An infinite doubly bridged ribbon of CaBr₂, with a cell of 7.5 bohr and model ions

The chain runs along x with period a = 7.5 bohr, and each cell holds Ca at (0, 0, 0) and Br at ±(1/2, 3.65, 0), given as (x/a, y, z) with y and z in bohr. The atoms are clamped model ions, with Z = 2, r_c = 1.75 for Ca, and Z = 7, r_c = 0.8 for Br. They repel as point charges, and attract an electron by −Z[erf(2r/r_c + 2) + erf(2r/r_c − 2)]/2r. Electrons, N = 16 per cell, move in all of three-dimensional space with kinetic energy p²/2 and repulsion 1/r (atomic units). Bound the ground-state energy per cell, e, in the limit of long periodic supercells.

Bounds are rounded outwards (lower ones down, upper ones up). Gaps and percentages come from the printed numbers.

From below. Replace the repulsion by erf(r/s)/r with s = 1.5, which is smaller and has a positive Fourier transform. Its energy then lies above its tangent at any reference charge (Onsager). Neutralize each ion by Gaussian clouds ∝ exp(−r²/w²), with the charges Ca 2 (w = 3.6); Br 7 (w = 1.6). The electrons become independent, and a cloud of charge q adds q erf(r/√(w² + s²))/r to its ion's potential, which makes it short-ranged:

r | 0.4 | 0.9 | 2 | 3 | 4
Ca | 0.51 | 0.38 | −0.13 | −0.17 | −0.073
Br | 2.2 | −1.6 | −0.69 | −0.12 | −0.017

The constants per cell are −N/(s√π) = −6.018 for the electrons' self-energy, −20.792 for the clouds', and 0.873 from the leftover repulsions Σqq′ erfc(d/√(w² + w′² + s²))/d between sites at distance d. They come from these pairs, at unrounded d:

pair | d | number per cell | energy
Ca–Br | 5.233 | 4 | 0.847
Ca–Ca | 7.500 | 1 | 0.024
Br–Br | 7.500 | 2 | 0.001
others | – | – | 0.001

Neumann walls can only lower the levels, so cut space at a centred tube of cross-section 17 × 10. Outside it the potential exceeds −0.033, so nothing there lies below the Fermi level, −0.241. Each screened ion's potential is negative from the walls on, so adding its mirror images lowers the potential inside and makes it periodic. Those bands are certified with 4458 cosine and plane waves, where a Schur complement for the others costs 0.015, and on 17 k-points, where concavity in k costs 0.0049. With both allowances they sum to at least −6.211, and the occupied ones, with all but the farthest waves' part of that complement, are:

band | parity | near k = 0 | sampled range | electrons | energy
1 | even in y, even in z | −0.773 | −0.773 to −0.770 | 2 | −1.544
2 | odd in y, even in z | −0.771 | −0.771 to −0.768 | 2 | −1.538
3 | even in y, even in z | −0.284 | −0.289 to −0.280 | 2 | −0.567
4 | odd in y, even in z | −0.253 | −0.283 to −0.253 | 2 | −0.533
5 | even in y, even in z | −0.250 | −0.277 to −0.250 | 2 | −0.534
6 | even in y, odd in z | −0.255 | −0.255 to −0.247 | 2 | −0.501
7 | odd in y, even in z | −0.246 | −0.252 to −0.246 | 2 | −0.499
8 | odd in y, odd in z | −0.248 | −0.248 to −0.241 | 2 | −0.489
The energies total −6.205. Concavity, the farthest waves and rounding take off another 0.006.

From above. Take Bloch orbitals that vanish on the walls (3922 waves, periodic parts frozen around each of 6 k-points). Confining the electric field to the tube can only raise its energy (Thomson), which bounds the electrostatics by an Ewald sum over mirror images, whose cores only repel. The freezing damps exchange at separation r by no more than a factor 1 − (r/24)², and what lies beyond is negative and dropped.

trial state | kinetic | ions and Hartree ≤ | exchange ≤ | e ≤ | time
unpolarized | 9.029 | −31.056 | −5.192 | −27.21 | 7 s

The lower bound depends on the clouds as follows, each with its own s. The sums list the three constants in the order above, and gaps are relative to the trial state's exchange energy.

clouds | s | constants + bands | e ≥ | gap to −27.21, over 5.192 | time
points (w = 0) | 2.3 | −3.925 − 25.021 + 0.014 − 6.709 | −35.65 | 163% | 6 s
Ca 2 (w = 3.6); Br 7 (w = 1.6) | 1.5 | −6.018 − 20.792 + 0.873 − 6.211 | −32.15 | 95% | 6 s

At fixed clouds, s trades two losses, measured here in the best trial state: the dropped repulsion erfc(r/s)/r, mirror images included, and the energy of the density's fluctuations about its mean.

s | dropped repulsion | fluctuations | constants + bands | e ≥
0.68 | 0.512 | 8.52 | −13.275 − 23.841 + 0.707 − 1.456 | −37.87
1 | 1.10 | 4.66 | −9.027 − 22.785 + 0.757 − 2.359 | −33.42
1.5 | 2.40 | 2.26 | −6.018 − 20.792 + 0.873 − 6.211 | −32.15
1.9 | 3.64 | 1.41 | −4.751 − 19.128 + 1.005 − 10.105 | −32.98
2.2 | 4.63 | 1.04 | −4.103 − 17.926 + 1.129 − 13.088 | −33.99

The walls can also be moved in. The spreads are the electrons' uncertified rms y and z.

tube | potential outside ≥ | e ≥ (Neumann) | spread | e ≤ (Dirichlet) | spread
13 × 6 | −0.45 | −34.43 | some at the floor | −26.29 | 3.62, 1.08
15 × 8 | −0.12 | −32.25 | 3.76, 1.23 | −27.08 | 3.69, 1.21
17 × 10 | −0.033 | −32.15 | 3.74, 1.21 | −27.21 | 3.72, 1.27

So −32.15 ≤ e ≤ −27.21, a gap of 0.309 per electron. Per cell it is 95% of the trial exchange energy and 18% of the upper bound's size. Narrowing the tube to 13 × 6 costs 2.28 below and 0.92 above, and there the proved floor outside, which is not sharp, limits the Fermi level. At s = 1.5 the two losses make up 48.6% and 45.7% of the gap, and the band sum's allowances 0.4%, which leaves 5.3% for the rest.